Sharing the kinetic energy among the terms of the potential −0.25/r^(3/2) − 10/√r + r³

In the continuum in three dimensions, H = −∇² + V(r) (ħ = 1, mass ½), with V(r) = −0.25/r^(3/2) − 10/√r + r³. Bound the lowest level E for ℓ = 0, ℓ = 2 and ℓ = 4 by splitting H into three one-term problems. Errors, in brackets, are relative to the kinetic energy.

Bounds are rounded outwards (lower ones down, upper ones up), and the scaled levels ε are rounded down. Errors come from the printed numbers.

Give each term a share x of T = −∇². The lowest level of a sum is at least the sum of the lowest levels, which by scaling are 0.00390625ε/x³ for −0.25/r^(3/2), 10^(4/3) ε/x^(1/3) for −10/√r and x^(3/5) ε for r³. Each ε is the level for coefficients of unit size. It depends on λ, where the centrifugal term is (λ² − ¼)/r². Validated node counts bound ε from below. The best shares make ⟨T⟩ equal in the pieces' own ground states. Next, λ²/r² can have its own shares y, so that a piece's kinetic part is proportional to x(−d²/dr² − 1/(4r²)) + yλ²/r², and its own λ is λ√(y/x). The best y make the pieces agree on ⟨1/r²⟩ too. Moments are uncertified, as is a piece's slack, which is its energy in the true state minus its lowest level. Errors are measured from the middle of the true level's interval.

For ℓ = 0, λ = 0.5, and the true level has −9.65056 < E < −9.65055, ⟨T⟩ ≈ 4.95 and ⟨1/r²⟩ ≈ 8.76. With ε = −0.29863, −0.438042 and 3.45056, equal shares give −0.031 − 13.611 + 1.785, or E ≥ −11.86 (45%), and ⟨T⟩ ≈ 0.283, 13.6 and 3.21. Shares 0.164, 0.719 and 0.117 give −0.264 − 10.534 + 0.952, or E ≥ −9.85 (4.0%), with ⟨T⟩ ≈ 4.84, 4.88 and 4.88, and ⟨1/r²⟩ ≈ 11.7, 8.66 and 6.15. With both kinds of share:
term | x | y | own λ | ε | level | ⟨1/r²⟩ | share of slack
−0.25/r^(3/2) | 0.076 | 0.247 | 0.90139 | −0.0281903 | −0.2509 | 8.88 | 20%
−10/√r | 0.734 | 0.694 | 0.48619 | −0.441655 | −10.5483 | 8.84 | 18%
r³ | 0.19 | 0.059 | 0.27862 | 2.88086 | 1.0636 | 8.85 | 62%
This sums to E ≥ −9.736 (1.7%), so y removes 57% of the error. The radial function exp(−½r/b) has ⟨H⟩ ≈ 0.25/b² − 0.110778/b^(3/2) − 6.6467/√b + 60b³. At b = 0.217 that is 5.309 − 1.096 − 14.268 + 0.613, so E ≤ −9.44 (4.3%). The radial function exp(−½(r/b)^1.3) has ⟨H⟩ ≈ 0.588991/b² − 0.198737/b^(3/2) − 8.274525/√b + 11.6675b³. At b = 0.344 that is 4.97728 − 0.98501 − 14.10795 + 0.47496, so E ≤ −9.6407 (0.20%).

For ℓ = 2, λ = 2.5, and the true level has 0.19754 < E < 0.19755, ⟨T⟩ ≈ 6.60 and ⟨1/r²⟩ ≈ 0.770. With ε = −0.000197046, −0.221506 and 9.14901, equal shares give −0.00002 − 6.883 + 4.733, or E ≥ −2.16 (36%), and ⟨T⟩ ≈ 0.000187, 6.88 and 8.52. Shares 0.0243, 0.344 and 0.6317 give −0.054 − 6.811 + 6.945, or E ≥ 0.08 (1.8%), with ⟨T⟩ ≈ 6.62, 6.60 and 6.60, and ⟨1/r²⟩ ≈ 0.931, 0.847 and 0.732. With both kinds of share:
term | x | y | own λ | ε | level | ⟨1/r²⟩
−0.25/r^(3/2) | 0.0042 | 0.0292 | 6.5918 | −0.000000940999 | −0.0496 | 0.774
−10/√r | 0.18 | 0.401 | 3.7314 | −0.177417 | −6.7697 | 0.773
r³ | 0.8158 | 0.5698 | 2.0893 | 7.91222 | 7.0024 | 0.772
This sums to E ≥ 0.183 (0.22%), so y removes 88% of the error. The radial function r² exp(−½(r/b)^1.9) has ⟨H⟩ ≈ 3.08436/b² − 0.111053/b^(3/2) − 7.44709/√b + 8.77791b³. At b = 0.683 that is 6.61186 − 0.19674 − 9.01107 + 2.79675, so E ≤ 0.2008 (0.049%).

For ℓ = 4, λ = 4.5, and the true level has 7.66776 < E < 7.66777, ⟨T⟩ ≈ 10.2 and ⟨1/r²⟩ ≈ 0.411. With ε = −0.00000809249, −0.159171 and 15.5358, equal shares give −9×10⁻⁷ − 4.95 + 8.04, or E ≥ 3.0 (46%), and ⟨T⟩ ≈ 7.68×10⁻⁶, 4.95 and 14.5. Shares 0.00982, 0.194 and 0.79618 give −0.0334 − 5.9237 + 13.5500, or E ≥ 7.592 (0.74%), with ⟨T⟩ ≈ 10.2, 10.2 and 10.2, and ⟨1/r²⟩ ≈ 0.467, 0.442 and 0.405. With both kinds of share:
term | x | y | own λ | ε | level | ⟨1/r²⟩
−0.25/r^(3/2) | 0.0013 | 0.011 | 13.090 | −0.0000000178743 | −0.03178 | 0.417
−10/√r | 0.08 | 0.218 | 7.4284 | −0.117708 | −5.88540 | 0.410
r³ | 0.9187 | 0.771 | 4.1224 | 14.2892 | 13.58039 | 0.411
This sums to E ≥ 7.6632 (0.045%), so y removes 94% of the error. The radial function r⁴ exp(−½(r/b)^2.1) has ⟨H⟩ ≈ 6.277622/b² − 0.0869659/b^(3/2) − 6.94359/√b + 11.25542b³. At b = 0.784 that is 10.21323 − 0.12528 − 7.84199 + 5.42388, so E ≤ 7.6699 (0.021%).